Cutting a C₁₀H₁₀ non-Kekulé diradical with one heptagon into fragments: lower bounds in the Hubbard model

The molecule is C₁₀H₁₀, with the SMILES [CH2]C([CH2])=C1C=CC=CC=C1. Its 10 carbons, numbered in that order, have one π orbital each, and the 10 bonds are 1–2–3, 4–5–…–10, 2–4 and 4–10. The Hamiltonian is H = −t Σ hᵢⱼ + U Σ nᵢ↑nᵢ↓, where hᵢⱼ = Σσ (c†ᵢσ cⱼσ + h.c.) hops along a bond. Here t = 1 and U = 2, so energies are in units of t.

We bound E₀, the lowest energy of this finite lattice model with 10 π electrons, using interacting pieces of at most seven atoms.

Bounds are rounded outwards (lower ones down, upper ones up), unless marked “about”. Gaps and percentages come from the printed numbers.

From above, the best determinant found, with Sᶻ = 1, gives −7.322 and a Lanczos vector of spin 1 over 63,504 determinants gives E₀ ≤ −7.888, with a hopping energy of −11.1. For a lower bound, put xᵢ = nᵢ − 1 and qᵢ = xᵢ²/2. Since Σxᵢ = 0, the on-site terms equal 2Σqᵢ, and any multiple μΣxᵢ can be subtracted. If H is cut into pieces, E₀ is at least the sum of their lowest eigenvalues, each taken over all electron numbers N and spins S (Anderson's bound).

Start with the bonds. Each term is shared equally among those of the 10 pieces that contain it. Here μ = 0. Like pieces share a row.

piece | how many | N, S | energy ≥
−h₁₂ + 2q₁ + (2/3)q₂ | 2 | 2, 0 | −1.44152
−h₂₄ + (2/3)(q₂ + q₄) | 1 | 2, 0 | −1.69426
−h₄₅ + (2/3)q₄ + q₅ | 2 | 2, 0 | −1.62628
−h₅₆ + q₅ + q₆ | 5 | 2, 0 | −1.56156

So E₀ ≥ −2×1.44152 − 1.69426 − 2×1.62628 − 5×1.56156 = −15.63766. The pieces' ground states disagree: ⟨q₂⟩ is 0.171 in {1, 2} but 0.209 in {2, 4} (the symmetry-averaged trial state has 0.189). Moving a little of a term to the piece where it contributes the higher energy raises the sum.

The next table tunes the shares, then adds a free-electron piece that spans the whole graph (its minimum is −Σ|one-electron levels|), and then lets overlapping pieces trade terms Sᵢ·Sⱼ, xᵢxⱼ and longer hops that cancel in the sum. Each entry has its own tuned μ. A piece that lies inside a larger one is dropped. A linking piece is a bond that those rings miss, with its neighbours if that makes at most six.

pieces | how many | atoms in each | equal | tuned | free piece | trades | gap/hopping energy | seconds
bonds | 10 | 2 | −15.638 | −15.616 | −10.735 | −10.735 | 26% | 1.4
stars (an atom and its neighbours) | 8 | 3–4 | −9.874 | −9.258 | −9.092 | −9.028 | 10% | 1.2
connected triples | 12 | 3 | −10.712 | −10.149 | −9.491 | −9.427 | 14% | 2.1
heptagons with linking pieces | 2 | 6–7 | −8.425 | −8.108 | −8.108 | −8.068 | 1.6% | 58
connected sets of four | 15 | 4 | −10.933 | −9.152 | −8.977 | −8.530 | 5.8% | 5.0
bonds with all their neighbours | 8 | 4–6 | −10.066 | −9.099 | −8.912 | −8.422 | 4.8% | 6.9

For the heptagons with linking pieces, the three steps remove 59%, 0% and 7% of the equal shares' gap. Without the free piece, the tuned bonds do worse than simply dropping U, which gives about −12.19.

Here is a whole certificate on the heptagons with linking pieces, with the shares from the column “trades” rounded. Here μ = 0.26. A piece's slack is its mean in the trial state less its bound.

piece | copies | N, S | energy ≥ | slack
−(h₁₂ + h₂₃) − 0.01(h₁₄ + h₃₄) − 0.03(h₁₅ + h₁,₁₀ + h₃₅ + h₃,₁₀) − 0.99h₂₄ + 0.02(h₂₅ + h₂,₁₀) − 0.28(h₄₅ + h₄,₁₀) − 0.05h₅,₁₀ + 2(q₁ + q₂ + q₃) + 1.8q₄ + 0.13(q₅ + q₁₀) − 0.26(x₁ + x₂ + x₃) − 0.1x₄ − 0.05(x₅ + x₁₀) + 0.08(x₄x₅ + x₄x₁₀) − 0.07x₅x₁₀ − 0.19(S₄·S₅ + S₄·S₁₀) + 0.06S₅·S₁₀ | 1 | 6, 1 | −2.592 | 0.085
−0.63(h₄₅ + h₄,₁₀) + 0.02(h₄₆ + h₄₉) − 0.01(h₄₇ + h₄₈ + h₅₇ + h₅₈ + h₇,₁₀ + h₈,₁₀) − 0.96(h₅₆ + h₉,₁₀) + 0.04(h₅₉ + h₆,₁₀) + 0.1h₅,₁₀ − (h₆₇ + h₇₈ + h₈₉) + 0.2q₄ + 1.87(q₅ + q₁₀) + 2(q₆ + q₇ + q₈ + q₉) − 0.07x₄ − 0.16(x₅ + x₁₀) − 0.26(x₆ + x₇ + x₈ + x₉) − 0.08(x₄x₅ + x₄x₁₀) + 0.07x₅x₁₀ + 0.19(S₄·S₅ + S₄·S₁₀) − 0.06S₅·S₁₀ | 1 | 7, 1/2 | −5.137 | 0.066
0.01(h₁₄ + h₃₄ + h₄₇ + h₄₈ + h₅₇ + h₅₈ + h₇,₁₀ + h₈,₁₀) + 0.03(h₁₅ + h₁,₁₀ + h₃₅ + h₃,₁₀) − 0.01h₂₄ − 0.02(h₂₅ + h₂,₁₀ + h₄₆ + h₄₉) − 0.09(h₄₅ + h₄,₁₀) − 0.04(h₅₆ + h₅₉ + h₆,₁₀ + h₉,₁₀) − 0.05h₅,₁₀ − 0.09x₄ − 0.05(x₅ + x₁₀) | 1 | free | −0.361 | 0.050

So E₀ ≥ −2.592 − 5.137 − 0.361 = −8.090. The slacks add up to 0.201, which is this certificate's gap up to rounding, and 42% of that lies in the piece on {1, 2, 3, 4, 5, 10}. The best entry in the table of all the cuts gives −8.068 ≤ E₀ ≤ −7.888.